A one-dimensional cluster A₂BC with contact forces

The real line holds two bosons A of mass 9, one particle B of mass 2 and a fixed centre C. H = Σpᵢ²/2mᵢ + Σgᵢⱼδ(xᵢ − xⱼ) over six pairs (ħ = 1), where g(AA) = −1, g(AB) = −2, g(AC) = 0 and g(BC) = −3. Is A₂BC stable, and where is the bottom E of its spectrum?

Decimal bounds, including those on the margin of stability, are rounded outwards (lower ones down, upper ones up). Percentages come from the printed bounds.

A pair of reduced mass μ has the cusp exp(−κ|x|), with κ = −μg: κ(AA) = 1 × 9/2 = 9/2, κ(AB) = 2 × 18/11 = 36/11, κ(AC) = 0 × 9 = 0 and κ(BC) = 3 × 2 = 6. So A₂ is bound at −½ × 9/2 × 1 = −9/4, AB is bound at −½ × 36/11 × 2 = −36/11 and BC is bound at −½ × 6 × 3 = −9.

Share each particle's kinetic energy equally among its attractive pairs (two for A, three for B), which then have reduced masses μ(AA) = 9, μ(AB) = 9/2 and μ(BC) = 6. That gives E ≥ −Σμg²/2 = −99/2 = −49.5000.

Barta: E is at least the least Hψ/ψ of any positive ψ. The product ψ of the six cusps cancels every δ, and decays in each gap at the rate a = Σκ of the pairs spanning it. With vᵢ = −∂ᵢ ln ψ/mᵢ, the six orderings up to reflection have
ordering | a | v | Hψ/ψ = −Σ½mv² | probability, rounded to sum to 1
AABC | 171/22, 72/11, 6 | −19/22, 3/22, 3/11, 0 | −3249/968 − 81/968 − 9/121 = −1701/484 | 0.3518
AACB | 171/22, 72/11, 138/11 | −19/22, 3/22, 0, 69/11 | −3249/968 − 81/968 − 4761/121 = −20709/484 | 0.1683
ABAC | 171/22, 303/22, 6 | −19/22, −3, 19/22, 0 | −3249/968 − 9 − 3249/968 = −7605/484 | 0.1672
ABCA | 171/22, 303/22, 171/22 | −19/22, −3, 0, 19/22 | −3249/968 − 9 − 3249/968 = −7605/484 | 0.1291
ACAB | 171/22, 303/22, 138/11 | −19/22, 0, 3/22, 69/11 | −3249/968 − 81/968 − 4761/121 = −20709/484 | 0.0800
BAAC | 138/11, 303/22, 6 | −69/11, −3/22, 19/22, 0 | −4761/121 − 81/968 − 3249/968 = −20709/484 | 0.1036
The least value, in AACB, ACAB and BAAC, proves E ≥ −20709/484 ≥ −42.7872. The probabilities go as 1/Πa, and averaging with their unrounded values gives E ≤ −2765/132 ≤ −20.9469.

The v need not be a gradient. Squaring ∂ᵢ + mᵢvᵢ proves E ≥ −max Σ½mv² whenever the separation speeds of two neighbours, before and after their exchange, add up to at least −2g: 2 for AA, 4 for AB, 0 for AC and 6 for BC. The centre C keeps v = 0. The optimum rounds to this, with v reversed and negated in mirror images.
ordering | v | Σ½mv²
AABC | −2.19, −1.19, −1.02, 0 | 28.9953
AACB | −0.98, 0.02, 0, 4.98 | 29.124
ABAC | −1.9, −2.73, 1.1, 0 | 29.1429
ABCA | −1.81, −3, 0, 1.1 | 29.18745
ACAB | −0.67, 0, 0.02, 5.21 | 29.16595
BAAC | −5.16, −0.33, 0.67, 0 | 29.1357
In AACB, for instance, AA has 2 × 1 = 2, AC has −0.02 + 0.02 = 0 with ACAB and CB has 4.98 + 1.02 = 6 with AABC. Hence E ≥ −29.18745.

For an upper bound, let the rate in a gap depend freely on the two groups that it separates: a = 11.4 for A–ABC, 10.6 for B–A₂C, 14.4 for C–A₂B, 13.8 for A₂–BC and 17 for AB–AC.
ordering | probability | v | Σ½mv² | contacts Σga
AABC | 0.1620 | −19/15, −4/15, −0.3, 0 | 7.630 | −11.4 − 27.6 − 43.2 = −82.2
AACB | 0.2201 | −19/15, −4/15, 0, 5.3 | 35.63 | −11.4 − 31.8 = −43.2
ABAC | 0.1315 | −19/15, −2.8, 13/45, 0 | 15.44 | −22.8 − 34 = −56.8
ABCA | 0.1662 | −19/15, −2.8, 0, 19/15 | 22.28 | −22.8 − 51 = −73.8
ACAB | 0.1787 | −19/15, 0, 32/45, 5.3 | 37.59 | −21.2
BAAC | 0.1415 | −5.3, −32/45, 13/45, 0 | 30.74 | −21.2 − 17 = −38.2
The unrounded entries give E ≤ −25.8775, and sums of 3, 8 and 24 such functions, with identical particles told apart and then symmetrized, give −26.3935, −26.6833 and −26.7781 (1.1 s).

Against E ≤ −26.7781, relative gaps are 85% for shared kinetic energy, 60% for Barta and 8.8% for the unrounded v, whose bound is −29.1358 (10 ms). Uncertified, the optimum's multipliers (and the trial state) give probability 0.266 (0.230) to AACB, 0.220 (0.200) to ACAB and 0.141 (0.181) to ABCA, the trial state's three likeliest orderings, while ⟨δ⟩ is 6.38 (6.78) for AA, 6.65 (5.86) for AB, 5.04 (6.54) for AC and 8.43 (7.72) for BC.

The same bound on the fragments gives thresholds of at least −16.4881 for A + ABC, at least −12.2501 for C + A₂B, −45/4 for A₂ + BC, −36/11 for AB + AC and at least −2.2501 for B + A₂C. So A₂BC is stable, by at least 10.2900, or about 38% of |E|.